Exact dimer ground states of a spin-(3/2, 3/2, ½, ½) chain with two dimers per cell

Each cell n ∈ ℤ has spins aₙ, bₙ, cₙ and dₙ of lengths 3/2, 3/2, ½ and ½ (ħ = 1), in that order. With Tₙ = aₙ + bₙ and Uₙ = cₙ + dₙ,

H = D + λV, D = Σₙ [0.5 Tₙ² + 0.5 Uₙ²], V = Σₙ [bₙ·Tₙ₊₁ + cₙ·Tₙ₊₁ + dₙ·Tₙ].

Singlets on these dimers have energy 0. Bracket the range −λ₋ ≤ λ ≤ λ₊ in which no state is lower.

Bounds are rounded outwards (lower ones down, upper ones up), but values after ≈ are rounded to the nearest. Percentages come from the printed bounds.

If C is a spin, or a sum of spins, outside a dimer of total spin T, and has length at most ℓ, then −r T²/2 ≤ C·T ≤ ℓ T²/2, with r = 1 for ℓ = ½ and ℓ + 1 otherwise, the triplet being the worst case. H ≥ 0 as long as each dimer's term in D pays for its terms in λV.

For λ > 0, the terms of V, grouped by dimer, obey (bₙ₋₁ + cₙ₋₁ + dₙ)·Tₙ ≥ −(7/2) Tₙ²/2, so λ₊ ≥ 2/7.

Any state with ⟨λV⟩ < 0 wins once |λ| > ⟨D⟩/|⟨V⟩|. Trial states that gained little or nothing are left out. As a product state that repeats every two cells, couple b₁ + d₂ (spin 2) with a₂ to total spin ½, pointing down, so that ⟨b₁·a₂⟩ = −27/8, ⟨a₂·d₂⟩ = −9/8, ⟨bᶻ₁⟩ = −3/4, ⟨dᶻ₂⟩ = −1/4 and ⟨aᶻ₂⟩ = 1/2; likewise b₂ + c₂ with a₃, pointing up; point d₁ up and c₁ down. Per cell this has ⟨D⟩ = 151/32 and ⟨V⟩ = −47/8, so λ₊ ≤ 151/188 ≈ 0.8032. The best state of a finite run, with singlets elsewhere, gives λ₊ ≤ 0.6416 on a₁…b₂ (total spin 1) and 0.5834 on a₁…d₂ (1). Matrix-product states of bond dimension χ give λ₊ ≤ 1.1428/2.3781 ≤ 0.4806 (χ = 8), 0.8487/1.9039 ≤ 0.4458 (χ = 16) and 0.8515/1.9154 ≤ 0.4446 (χ = 32). Sharing each term among its copies in a cluster, equally or optimally, gives these lower bounds on λ₊:

best cluster tried of each length | equal shares | optimized | short of 0.4446 by | time
a₁…b₂ | 0.337 | 0.363 | 18% | 0.08 s
a₁…c₂ | 0.337 | 0.363 | 18% | 0.1 s
c₁…b₃ | 0.3459 | 0.367 | 17% | 0.6 s
c₁…c₃ | 0.3459 | 0.367 | 17% | 3 s

So 0.367 ≤ λ₊ ≤ 0.4446. The lower bound comes from the row c₁…b₃, and the upper from the state with χ = 32, by separate certificates that are not printed.

For λ < 0, the terms of −V, grouped by dimer, obey −(bₙ₋₁ + cₙ₋₁ + dₙ)·Tₙ ≥ −(5/2) Tₙ²/2, so λ₋ ≥ 2/5.

As a product state that repeats every cell, point a₁, b₁, c₁, d₁ up. Per cell this has ⟨D⟩ = 7 and ⟨V⟩ = 15/2, so λ₋ ≤ 14/15 ≈ 0.9333. Finite runs give λ₋ ≤ 0.8149 on a₁…b₂ (total spin 1) and 0.7264 on a₁…d₂ (1). Matrix-product states give λ₋ ≤ 0.9618/1.4891 ≤ 0.6459 (χ = 8), 0.6623/1.0695 ≤ 0.6193 (χ = 16) and 0.6762/1.1010 ≤ 0.6142 (χ = 32). Clusters give these lower bounds on λ₋:

best cluster tried of each length | equal shares | optimized | short of 0.6142 by | time
a₁…b₂ | 0.424 | 0.542 | 12% | 0.05 s
a₁…c₂ | 0.424 | 0.542 | 12% | 0.1 s
c₁…b₃ | 0.441 | 0.542 | 12% | 0.6 s
c₁…c₃ | 0.441 | 0.542 | 12% | 3 s

So 0.542 ≤ λ₋ ≤ 0.6142. The lower bound comes from the row a₁…b₂, and the upper from the state with χ = 32, by separate certificates that are not printed.